A Delsarte–Yudin test of an eigenspace embedding of the block graph of a Steiner system S(2, 4, 37) as a ground state of 1/r⁴ on S³⁵

N = 111 classical particles lie on the unit sphere in ℝ³⁶, and r is the chord between two. The energy E sums 1/r⁴ over all 6105 pairs, and E₀ is its minimum. The candidate is the vertices of the block graph of a Steiner system S(2, 4, 37), which is distance-regular with intersection array {44, 24; 1, 16}, projected on the eigenspace 7 of its adjacency matrix and normalized.

Bounds are rounded outwards (lower ones down, upper ones up). Unlike other decimals, differences from a bound (also as percentages) use its printed value.

A vertex has 44, 66 others at graph distances 1, 2. The eigenvalue equation for the inner products t_i at distance i reads 44t₁ = 7, 1 + 19t₁ + 24t₂ = 7t₁, so they are 7/44, −4/33. Their squares sum to 37/12 over all vertices, which confirms the dimension 111/(37/12) = 36.

With t = x·y = 1 − r²/2, a pair has f(t) = 1/(2 − 2t)². The zonal polynomials of S³⁵ are P₁ = t, P₂ = (36t² − 1)/35, P₃ = (38t³ − 3t)/35, P₄ = (1520t⁴ − 228t² + 3)/1295, … Decimals are calculated from unrounded values, and then rounded.
t | partners n | f | P₂ | P₃ | P₄
−4/33 | 66 | 1089/5476 | −57/4235 | 10636/1257795 | −697/41507235
7/44 | 44 | 484/1369 | −43/16940 | −1973/212960 | −0.0013876
So E/N = ½ Σ n f = 78529/5476. The candidate's structure factors S_k = 1 + Σ n P_k are S₁ = 0, S₂ = 0, S₃ = 350797/304920, S₄ = 0.93784, so it's a 2-design. Any configuration's S_k are sums of squares, and for h = Σ c_k P_k,
2E/N = 111c₀ − h(1) + Σ n (f − h) + Σ_(k≥1) c_k S_k.
A bound needs h ≤ f and c₁, c₂, … ≥ 0.

Interpolating f at its own −4/33, −4/33, 7/44, 7/44 gives Newton coefficients 1089/5476, 35937/101306, 0.703083, 1.17054, and h = 0.2717 + 0.589646 P₁ + 0.778388 P₂ + 1.07813 P₃. It proves E₀/N ≥ 13.720, and misses the candidate by (c₃S₃)/2 ≈ 0.62.

In an ideal 3-design, the 110 partners would have Σt = −1, Σt² = 25/12, Σt³ = −1. Gauss quadrature puts them at the roots of 888t² + 420t − 13, that is at −0.5021, 0.0292, with weights 7.92, 102.08. Let h touch f nearby. The divided differences of f at −1/2, −1/2, 0, 0 are
order 0: 1/9, 1/9, 1/4, 1/4
order 1: 4/27, 5/18, 1/2
order 2: 7/27, 4/9
order 3: 10/27
Newton's products expand as
t + 1/2 = 1/2 + P₁
(t + 1/2)² = 5/18 + P₁ + (35/36) P₂
(t + 1/2)²t = 1/36 + (25/76) P₁ + (35/36) P₂ + (35/38) P₃
So h = 65/243 + (181/342) P₁ + (595/972) P₂ + (175/513) P₃. The slack f − h = (1/27)(t + 1/2)²t²(13 − 10t)/(1 − t)² is nonnegative on [−1, 1). Hence E₀/N ≥ (111c₀ − h(1))/2 = (111 × 65/243 − 7/4)/2, and
13.970 ≤ E₀/N ≤ 14.341.

These bounds differ by 0.371, which is 50% of the 0.740 saved over random positions. Of the slack, 7.9% comes from t = −4/33, 39.1% from t = 7/44 and 53.0% from S₃. The candidate is not a ground state: numerical descent reaches a verified E/N ≤ 14.041, which is below the candidate's E/N by 0.300, or 81% of the gap. So 13.970 ≤ E₀/N ≤ 14.041.

Lower degrees give 13.50 (degree 1, contacts at −0.009) and 13.82 (degree 2, contacts at −1, 0.01).